Order of two Bloch levels at M in a square lattice with plane group p4mm

A particle in the infinite continuum has H = −∇² + V, with

V = −2.5 C₁ + 0.8 C₂
C₁ = cos x cos y
C₂ = cos 2x cos y + cos x cos 2y

Lengths are in units of a/2π and energies of (2πħ/a)²/2m, for a square of side a. Reciprocal vectors G = (h, j) have integer entries, and |G|² = h² + j².

At Bloch vector k = (1/2, 1/2), sector A is even under (x, y) → (−x, y) and (−y, −x). Sector B is even under (y, x), and odd under (−y, −x). Bound their lowest levels, E_A and E_B, and Δ = E_B − E_A.

Bounds are rounded outwards (lower ones down, upper ones up). Percentages, and bounds on Δ for this V, come from the printed numbers.

Term by term, V ≥ v = −(2.5×1 + 0.8×2) = −4.1.

Sector A has symmetrized waves of kinetic energy 0.5, 2.5, 4.5, …, of which eight are needed.

function | kinetic energy t | mean square
f₁ = cos(x/2) cos(y/2) | 0.5 | 1/4
f₂ = cos(3x/2) cos(y/2) + cos(x/2) cos(3y/2) | 2.5 | 1/2
f₃ = cos(3x/2) cos(3y/2) | 4.5 | 1/4
f₄ = cos(5x/2) cos(y/2) + cos(x/2) cos(5y/2) | 6.5 | 1/2
f₅ = cos(5x/2) cos(3y/2) + cos(3x/2) cos(5y/2) | 8.5 | 1/2
f₆ = cos(7x/2) cos(y/2) + cos(x/2) cos(7y/2) | 12.5 | 1/2
f₇ = cos(5x/2) cos(5y/2) | 12.5 | 1/4
f₈ = cos(7x/2) cos(3y/2) + cos(3x/2) cos(7y/2) | 14.5 | 1/2

C₁f₁ = (1/4) f₁ + (1/4) f₂ + (1/4) f₃
C₂f₁ = (1/4) f₂ + (1/2) f₃ + (1/4) f₄ + (1/4) f₅
Vf₁ = −0.625 f₁ − 0.425 f₂ − 0.225 f₃ + 0.2 f₄ + 0.2 f₅
C₁f₂ = (1/2) f₁ + (1/4) f₂ + (1/4) f₄ + (1/4) f₅
C₂f₂ = (1/2) f₁ + (1/2) f₂ + (1/4) f₄ + (1/4) f₅ + (1/4) f₆ + (1/2) f₇ + (1/4) f₈
Vf₂ = −0.85 f₁ − 0.225 f₂ − 0.425 f₄ − 0.425 f₅ + 0.2 f₆ + 0.4 f₇ + 0.2 f₈

So f₁ has energy θ = 0.5 − 0.625 = −0.125, and squared couplings (after normalization) w₂ = 0.425²×2 = 0.36125, w₃ = 0.225² = 0.050625, w₄ = 0.2²×2 = 0.08 and w₅ = 0.2²×2 = 0.08. Orthogonal to f₁ and f₂, H ≥ t + v ≥ 4.5 − 4.1 = 0.4. So E = −0.36 is a lower bound if the Schur complement of H − E on f₁ and f₂ is nonnegative. Each other function lowers that by at most the product of its couplings over t + v − E, which leaves 1/4 × [[a, b], [b, c]], with
a = 0.235 − 0.050625/0.76 − 0.08/2.76 − 0.08/4.76 ≥ 0.122
c = 5.27 − 0.36125/2.76 − 0.36125/4.76 − 0.24/8.76 − 0.08/10.76 ≥ 5.028
|b| = |−0.85 + 0.17/2.76 + 0.17/4.76| ≤ 0.753
As a > 0 and ac ≥ b², E_A ≥ −0.36. From above, f₁ + u f₂ has energy (−0.125 − 1.7 u + 4.55 u²)/(1 + 2 u²), and u = 0.17 gives E_A ≤ −0.26.

Sector B starts at t = 0.5, 2.5, 2.5, …, of which ten are needed.

function | t | mean square
g₁ = sin(x/2 + y/2) | 0.5 | 1/2
g₂ = sin(3x/2 + y/2) + sin(x/2 + 3y/2) | 2.5 | 1
g₃ = sin(3x/2 − y/2) − sin(x/2 − 3y/2) | 2.5 | 1
g₄ = sin(3x/2 + 3y/2) | 4.5 | 1/2
g₅ = sin(5x/2 + y/2) + sin(x/2 + 5y/2) | 6.5 | 1
g₆ = sin(5x/2 − y/2) − sin(x/2 − 5y/2) | 6.5 | 1
g₇ = sin(5x/2 + 3y/2) + sin(3x/2 + 5y/2) | 8.5 | 1
g₈ = sin(5x/2 − 3y/2) − sin(3x/2 − 5y/2) | 8.5 | 1
g₉ = sin(7x/2 + y/2) + sin(x/2 + 7y/2) | 12.5 | 1
g₁₀ = sin(7x/2 − 3y/2) − sin(3x/2 − 7y/2) | 14.5 | 1

C₁g₁ = −(1/4) g₁ + (1/4) g₃ + (1/4) g₄
C₂g₁ = −(1/4) g₂ + (1/4) g₆ + (1/4) g₇
Vg₁ = 0.625 g₁ − 0.2 g₂ − 0.625 g₃ − 0.625 g₄ + 0.2 g₆ + 0.2 g₇
C₁g₃ = (1/2) g₁ − (1/4) g₃ + (1/4) g₅ + (1/4) g₈
C₂g₃ = −(1/4) g₆ + (1/4) g₇ + (1/4) g₉ + (1/4) g₁₀
Vg₃ = −1.25 g₁ + 0.625 g₃ − 0.625 g₅ − 0.2 g₆ + 0.2 g₇ − 0.625 g₈ + 0.2 g₉ + 0.2 g₁₀

Here θ = 0.5 + 0.625 = 1.125, and w₂ = 0.2²×2 = 0.08, w₃ = 0.625²×2 = 0.78125, w₄ = 0.625² = 0.390625, w₆ = 0.2²×2 = 0.08 and w₇ = 0.2²×2 = 0.08. Keeping g₁ and g₃, with E = −1.64 below 2.5 − 4.1:
a = 2.765 − 0.08/0.04 − 0.390625/2.04 − 0.08/4.04 − 0.08/6.04 ≥ 0.54
c = 9.53 − 0.86125/4.04 − 0.86125/6.04 − 0.08/10.04 − 0.08/12.04 ≥ 9.159
|b| = |−1.25 + 0.08/4.04 − 0.08/6.04| ≤ 1.244
As a > 0 and ac ≥ b², E_B ≥ −1.64. From above, g₁ + u g₃ has energy (1.125 − 2.5 u + 6.25 u²)/(1 + 2 u²), and u = 0.27 gives E_B ≤ 0.80.

So far −1.38 ≤ Δ ≤ 1.16, which leaves the order open. Now let P project on a sector's n functions of least kinetic energy, listed above or not. Ritz's upper bound ignores the rest. Schur's lower bound keeps the couplings to them, but lowers V to −4.1 among them. Aronszajn's lowers W = V + 4.1 ≥ 0 to WP(PWP)⁻¹PW, and also bounds the second level, which Temple's inequality needs.

sector | n | Ritz (upper) | Schur | Aronszajn | Temple | (upper − best lower)/splitting | time
A | 1 | −0.12 | −1.83 | −1.73 | −8.02 | 179% | 3 ms
A | 3 | −0.277 | −0.294 | −0.294 | −0.306 | 1.9% | 3 ms
A | 7 | −0.28493 | −0.28523 | −0.28523 | −0.28619 | 0.033% | 3 ms
A | 16 | −0.28514638 | −0.28514641 | −0.28514641 | −0.28514668 | 3.3×10⁻⁶% | 3 ms
B | 1 | 1.13 | −1.91 | −1.73 | no bound | 319% | 3 ms
B | 3 | 0.73 | −0.06 | 0.00 | −0.34 | 81% | 3 ms
B | 8 | 0.6159 | 0.6109 | 0.6112 | 0.5776 | 0.52% | 3 ms
B | 19 | 0.612463 | 0.612441 | 0.612441 | 0.612033 | 0.0025% | 3 ms
B | 43 | 0.61244390 | 0.61244389 | 0.61244389 | 0.61244387 | 1.1×10⁻⁶% | 5 ms

Hence 0.89759027 ≤ Δ ≤ 0.89759031, and A is lower. Among all the levels at this k (uncertified), E_A is band 2 and E_B is shared by bands 3 and 4.

First-order perturbation theory gives Δ = 1.25. Second order gives −0.125 − 0.36125/2 − 0.050625/4 − 0.08/6 − 0.08/8 ≈ −0.342 for A, which is provably too low, by about 6.3% of |Δ|. For B it gives 1.125 − 0.86125/2 − 0.390625/4 − 0.08/6 − 0.08/8 ≈ 0.573, which is provably too low, by about 4.4% of |Δ|.

By Hellmann–Feynman, ⟨C⟩ is a level's slope in that term's amplitude. The means in the converged states are uncertified, and the last column is proved.

term | mean in f₁ | in state A | in g₁ | in state B | Δ without the term
C₁ | 1/4 | 0.42 | −1/4 | 0.08 | [0.0262, 0.0263]
C₂ | 0 | 0.18 | 0 | −0.14 | [1.22, 1.23]